A particle in an octomino

A · · · · · ·
B C D E F G H

A to H are unit squares. Bound the lowest eigenvalue λ of the continuum −∇² in the lettered region, with ψ = 0 on its walls. How is the kinetic energy shared between the directions?

Bounds, including the ranges in percent, are rounded outwards (lower ones down, upper ones up). Gaps and those ranges come from the printed bounds.

Enlarging the region lowers λ, so the enclosing 7×2 box gives λ ≥ π²(1/49 + 1/4) ≥ 2.668. Rounding it into a disc of the same area 8 also lowers it (Faber–Krahn), so λ ≥ 2.4048²π/8 ≥ 2.271. Along a wall-to-wall chord of length ℓ, the kinetic energy is at least π²/ℓ² per unit probability. Summed over the axis-parallel chords through a point, 1/ℓ² is 1/49 + 1/4 = 53/196 in B; 1/49 + 1 = 50/49 in C, D, E, F, G and H; 1/4 + 1 = 5/4 in A. So λ ≥ 53π²/196 ≥ 2.668.

The inscribed 7×1 rectangle BCDEFGH gives λ ≤ 50π²/49 ≤ 10.08. A better trial state mixes the normalized ground states of two rectangles, each extended by zero: u₁ on BCDEFGH (7×1, level 10.08) and u₂ on AB (1×2, level 12.34). Where they overlap, (∫uᵢuⱼ, ∫∇uᵢ·∇uⱼ) is (0.0639, 0.171) for u₁u₂. These are rounded to the safe side, and ψ = 5u₁ + u₂ has ∫ψ² ≥ 26.639 and ∫|∇ψ|² ≤ 266.05, so λ ≤ 9.988.

Hersch's method gives each shared edge its own number p, and adds p∫ψ² over that edge to the energy on one side and −p∫ψ² on the other, which changes nothing in total. Each square then separates into intervals with these Robin coefficients at their ends (∞ at walls), and λ is at least the lowest square's level. The table gives each interval's two coefficients and its ground state, with rounded constants and coordinates measured within the square, and adds up the exact levels, each rounded down.

square | x ends: ground state | y ends: ground state | level ≥
A | (∞, ∞): sin(πx) | (−1.3, ∞): sinh(0.978(1−y)) | 9.86 − 0.96 = 8.90
B | (∞, 1.1): sin(2.06x) | (∞, 1.3): sin(2.12y) | 4.24 + 4.49 = 8.73
C | (−1.1, 1.1): exp(−1.1x) | (∞, ∞): sin(πy) | −1.21 + 9.86 = 8.65
D | (−1.1, 1.1): exp(−1.1x) | (∞, ∞): sin(πy) | −1.21 + 9.86 = 8.65
E | (−1.1, 1.1): exp(−1.1x) | (∞, ∞): sin(πy) | −1.21 + 9.86 = 8.65
F | (−1.1, 1.1): exp(−1.1x) | (∞, ∞): sin(πy) | −1.21 + 9.86 = 8.65
G | (−1.1, 1.3): sinh(1.08(1−x) + 1.2) | (∞, ∞): sin(πy) | −1.16 + 9.86 = 8.70
H | (−1.3, ∞): sinh(0.978(1−x)) | (∞, ∞): sin(πy) | −0.96 + 9.86 = 8.90

Hence λ ≥ 8.65, set by C, D, E and F. Subdividing tightens this. Each row below uses the optimal p on its grid for the lower bound, and Rayleigh–Ritz with piecewise biquadratic functions for the upper one. Graded parts grow as 1:3:5:… from both ends.

parts per side | numbers p | functions | lower | upper | gap/upper | time
1 | 7 | 15 | 8.74 | 9.60 | 9.0% | 6 ms
2 equal | 46 | 93 | 8.93 | 9.46 | 5.6% | 10 ms
4 equal | 220 | 441 | 9.14 | 9.39 | 2.7% | 30 ms
8 equal | 952 | 1905 | 9.26 | 9.37 | 1.2% | 0.2 s
8 graded | 952 | 1905 | 9.307 | 9.358 | 0.54% | 90 ms
16 graded | 3952 | 7905 | 9.341 | 9.356 | 0.16% | 0.4 s

The certificate's 8.65 closes 89% of the gap between the chords' 2.668 and the upper bound 9.356.

Let T be the ground state's kinetic energy along the x axis. Multiplying that term by t is the same as dividing lengths along the axis by √t, and the new level is at most 9.356 + (t − 1)T.

t | lower | upper | hence
0.25 | 4.6929 | 4.6994 | T ≤ 6.22
0.64 | 7.574 | 7.595 | T ≤ 4.95
0.81 | 8.539 | 8.564 | T ≤ 4.30
1.21 | 9.815 | 9.830 | T ≥ 2.18
1.44 | 10.016 | 10.024 | T ≥ 1.50
4 | 10.644 | 10.646 | T ≥ 0.429

With 9.341 ≤ λ ≤ 9.356, T is 23% to 47% of λ along x (the best trial state has 34.9%).